A one-dimensional mixture of three Bose gases with contact repulsion

Spinless particles fill an infinite line, with ħ = 1, total density 1 and pair potentials λc δ(x − x′). We bound the ground-state energy per particle, E, at λ = 0.02, 0.2, 1 and 2.

Species | Density | Mass | c with A | c with B | c with C
A (boson) | 0.1 | 1 | 2 | 1 | 1
B (boson) | 0.1 | 1 | 1 | 4 | 3
C (boson) | 0.8 | 2 | 1 | 3 | 3

Bounds on E and e(γ) are rounded outwards (lower ones down, upper ones up). Gaps come from the printed numbers.

A Lieb–Liniger gas of density n, inverse mass μ and coupling g has the energy density μn³e(γ)/2, with γ = g/(μn). Here e rises from γ at weak coupling to π²/3, and is enclosed from its integral equation, at the unrounded γ. The lowest state of any symmetry is bosonic, so this is a lower bound for any set of species that share μ and g. Split H into such pieces, where the μ's of those that hold a species add to at most its 1/mass, and the g's of those that hold a pair to at most its λc. The pieces' energies add to a lower bound.

λ | Piece | n | μ | g | γ | e(γ) ≥ | Energy
0.02 | ABC | 1 | 0.18 | 0.02 | 0.111 | 0.096191 | 0.0086572
0.02 | BC | 0.9 | 0.318 | 0.04 | 0.140 | 0.11885 | 0.0137760
0.02 | A | 0.1 | 0.82 | 0.02 | 0.244 | 0.19661 | 0.0000806
0.02 | B | 0.1 | 0.502 | 0.02 | 0.398 | 0.30187 | 0.0000758
So E ≥ 0.022589.
0.2 | ABC | 1 | 0.18 | 0.2 | 1.11 | 0.6923 | 0.06231
0.2 | BC | 0.9 | 0.317 | 0.4 | 1.40 | 0.8216 | 0.09493
0.2 | A | 0.1 | 0.82 | 0.2 | 2.44 | 1.193 | 0.00049
0.2 | B | 0.1 | 0.503 | 0.2 | 3.98 | 1.579 | 0.00040
So E ≥ 0.1581.
1 | ABC | 1 | 0.2 | 1 | 5.00 | 1.768 | 0.1768
1 | BC | 0.9 | 0.298 | 2 | 7.46 | 2.092 | 0.2272
1 | A | 0.1 | 0.8 | 1 | 12.5 | 2.461 | 0.0010
1 | B | 0.1 | 0.502 | 1 | 19.9 | 2.722 | 0.0007
So E ≥ 0.405.
2 | ABC | 1 | 0.22 | 2 | 9.09 | 2.242 | 0.2466
2 | BC | 0.9 | 0.28 | 4 | 15.9 | 2.604 | 0.2658
2 | A | 0.1 | 0.78 | 2 | 25.6 | 2.833 | 0.0011
2 | B | 0.1 | 0.5 | 2 | 40.0 | 2.984 | 0.0007
So E ≥ 0.514.

From above, a group of species shares one Lieb–Liniger wavefunction, with μ averaged over its particles and g over its pairs. Groups that overlap are independent, and add the mean field λc n n′ for each two of their species. Separate domains divide the line; n is then the density inside one, and its energy is weighted by its share.

λ | Group | Domain (share) | n | μ | g | γ | e(γ) ≤ | Energy
0.02 | A | 1 (1) | 0.1 | 1 | 0.04 | 0.400 | 0.302917 | 0.00015146
0.02 | BC | 1 (1) | 0.9 | 5/9 | 122/2025 | 0.120 | 0.103685 | 0.02099621
Mean field adds 0.00180000, so E ≤ 0.022948.
0.2 | A | 1 (1) | 0.1 | 1 | 0.4 | 4.00 | 1.585 | 0.00079
0.2 | BC | 1 (1) | 0.9 | 5/9 | 244/405 | 1.20 | 0.7357 | 0.14898
Mean field adds 0.01800, so E ≤ 0.1678.
1 | A | 1 (0.19) | 10/19 | 1 | 2 | 3.80 | 1.543 | 0.0214
1 | B | 1 (0.19) | 10/19 | 1 | 4 | 7.60 | 2.107 | 0.0292
1 | C | 2 (0.81) | 80/81 | 0.5 | 3 | 6.08 | 1.929 | 0.3763
Mean field adds 0.0526, so E ≤ 0.480.
2 | AB | 1 (0.21) | 20/21 | 1 | 4 | 4.20 | 1.625 | 0.1474
2 | C | 2 (0.79) | 80/79 | 0.5 | 6 | 11.9 | 2.427 | 0.4978
So E ≤ 0.646.

Method | λ = 0.02 | λ = 0.2 | λ = 1 | λ = 2
E ≥, pieces of one species (0.1 s per λ) | 0.016650 | 0.1122 | 0.271 | 0.332
E ≥, pieces of up to two species (0.06 s) | 0.021148 | 0.1469 | 0.369 | 0.461
E ≥, pieces of up to three species (0.07 s) | 0.022589 | 0.1581 | 0.405 | 0.514
E ≤, all independent | 0.023251 | 0.1783 | 0.602 | 0.993
E ≤, one group | 0.023228 | 0.1737 | 0.499 | 0.666
E ≤, all apart | 0.025890 | 0.1876 | 0.513 | 0.668
E ≤, best grouping | 0.022948 | 0.1678 | 0.480 | 0.646
best gap/upper bound | 1.6% | 5.8% | 16% | 20%